Handy–Bessis bounds for the potential 10/r⁶ − r + r² (three dimensions, ℓ = 0)

A particle in three dimensions has H = p² + V(r), with V = 10/r⁶ − r + r² and ħ = 2m = 1. Its angular momentum is ℓ = 0. Bound the lowest level of this sector, E₀.

Bounds, including derived ones, are rounded outwards (lower ones down, upper ones up). Widths and widening factors come from the printed numbers.

The reduced radial function u obeys −u″ + Uu = Eu, with U = V, and vanishes at the origin faster than any power. The lowest state has no node, so μₜ = ∫rᵗu dr are the moments of a positive measure. For a test function h, (H − E)h = R with
  R = −h″ + (r² − r + 10r⁻⁶ − E)h.
At E = E₀, ∫Ru dr = 0. Taking h = rᵗ for any integer t gives
  μₜ₊₂ − μₜ₊₁ − Eμₜ − t(t − 1)μₜ₋₂ + 10μₜ₋₆ = 0
With μ₀ = 1, in terms of E, μ₁, μ₋₁, μ₂, μ₋₂, μ₃, μ₋₃ and μ₋₄,
  μ₋₆ = 0.1E + 0.1μ₁ − 0.1μ₂
  μ₋₇ = 0.1 − 0.1μ₁ + 0.1Eμ₋₁ + 0.2μ₋₃
  μ₋₅ = 0.1Eμ₁ + 0.1μ₂ − 0.1μ₃
  μ₋₈ = −0.1 + 0.1μ₋₁ + 0.1Eμ₋₂ + 0.6μ₋₄

Their Hankel matrix must be positive, also when weighted by r. Where that fails, some h has R > 0, which the integral above forbids at E₀. At E = 3,
  h = r³ − 9r² + 26r − 24.8 + 8r⁻¹
  h″ = 6r − 18 + 16r⁻³
  R = r⁵ − 10r⁴ + 32r³ − 23.8r² − 51.2r + 84.4 − 24r⁻¹ − 6r⁻³ − 90r⁻⁴ + 260r⁻⁵ − 248r⁻⁶ + 80r⁻⁷
R is positive for r > 0, with minimum 0.33 at r ≈ 1.66. As h > 0 too, the local energy E + R/h exceeds E, and E₀ > 3 (Barta).
At E = 4.7,
  h = r⁴ − 14r³ + 74r² − 181.7r + 210.5 − 114.5r⁻¹ + 24r⁻²
  h″ = 12r² − 84r + 148 − 229r⁻³ + 144r⁻⁴
  R = r⁶ − 15r⁵ + 83.3r⁴ − 189.9r³ + 32.4r² + 612.99r − 998.85 + 514.15r⁻¹ − 102.8r⁻² + 89r⁻³ + 596r⁻⁴ − 1817r⁻⁵ + 2105r⁻⁶ − 1145r⁻⁷ + 240r⁻⁸
R is positive for r > 0, with minimum 0.16 at r ≈ 1.31. Here h changes sign at r ≈ 0.837 and 3.43. Kept only where h < 0, so that hR < 0, the test function is a trial state of energy below E, so E₀ < 4.7.
The table has the best bounds found as more moments are used, each with an exactly checked h. Diagonalization guides the search for E. The interval's width is relative to the first excitation energy in this sector, E₁ − E₀ ≈ 4.27.

moments | matrix size | E₀ | width | seconds
r⁻⁵ to r³ | 5 | ≥ 1.5 | — | 0.03
r⁻⁶ to r⁴ | 6 | ≥ 1.5 | — | 0.04
r⁻⁷ to r⁵ | 7 | ≥ 3.4 | — | 0.05
r⁻⁸ to r⁶ | 8 | [3.4, 4.51] | 0.26 | 0.06
r⁻⁹ to r⁷ | 9 | [3.91, 4.46] | 0.13 | 0.08
r⁻¹¹ to r⁹ | 11 | [4.028, 4.082] | 0.013 | 0.1
r⁻¹³ to r¹¹ | 13 | [4.0659, 4.0709] | 0.0012 | 0.2
r⁻¹⁵ to r¹³ | 15 | [4.06892, 4.06954] | 1.5×10⁻⁴ | 0.3
r⁻¹⁷ to r¹⁵ | 17 | [4.069027, 4.069081] | 1.3×10⁻⁵ | 0.3
r⁻²¹ to r¹⁹ | 21 | [4.06904950, 4.06905010] | 1.4×10⁻⁷ | 0.7

With moments from r⁻¹¹ to r⁹: leaving out the matrix weighted by r widens the interval to [3.64, 4.53], by a factor of 16.

Let E* be the lowest level for ℓ = 1. With test functions h,
  R = −h″ + (r² − r + 2r⁻² + 10r⁻⁶ − E)h
  μₜ₊₂ − μₜ₊₁ − Eμₜ − (t + 1)(t − 2)μₜ₋₂ + 10μₜ₋₆ = 0
  μ₋₆ = 0.1E + 0.1μ₁ − 0.1μ₂ − 0.2μ₋₂
  μ₋₇ = 0.1 − 0.1μ₁ + 0.1Eμ₋₁
  μ₋₅ = 0.1Eμ₁ − 0.2μ₋₁ + 0.1μ₂ − 0.1μ₃
At E = 3.8,
  h = r³ − 9r² + 26r − 25 + 8r⁻¹
  h″ = 6r − 18 + 16r⁻³
  R = r⁵ − 10r⁴ + 31.2r³ − 16.8r² − 69.8r + 87 + 21.6r⁻¹ − 50r⁻² + 10r⁻³ − 90r⁻⁴ + 260r⁻⁵ − 250r⁻⁶ + 80r⁻⁷
R is positive for r > 0, with minimum 0.23 at r ≈ 1.80. Also h > 0, so E* > 3.8.
At E = 5.4,
  h = r⁴ − 14r³ + 75r² − 189.6r + 230.3 − 133r⁻¹ + 30r⁻²
  h″ = 12r² − 84r + 150 − 266r⁻³ + 180r⁻⁴
  R = r⁶ − 15r⁵ + 83.6r⁴ − 189r³ + 4.9r² + 716.54r − 1080.62 + 309r⁻¹ + 308.6r⁻² − 140r⁻³ + 630r⁻⁴ − 1896r⁻⁵ + 2303r⁻⁶ − 1330r⁻⁷ + 300r⁻⁸
R is positive for r > 0, with minimum 0.13 at r ≈ 1.37. Here h changes sign at r ≈ 0.930 and 3.67, so E* < 5.4.
Moments from r⁻²¹ to r¹⁹ put E* in [4.65969057, 4.65969143], and E* − E₀ in [0.59064047, 0.59064193].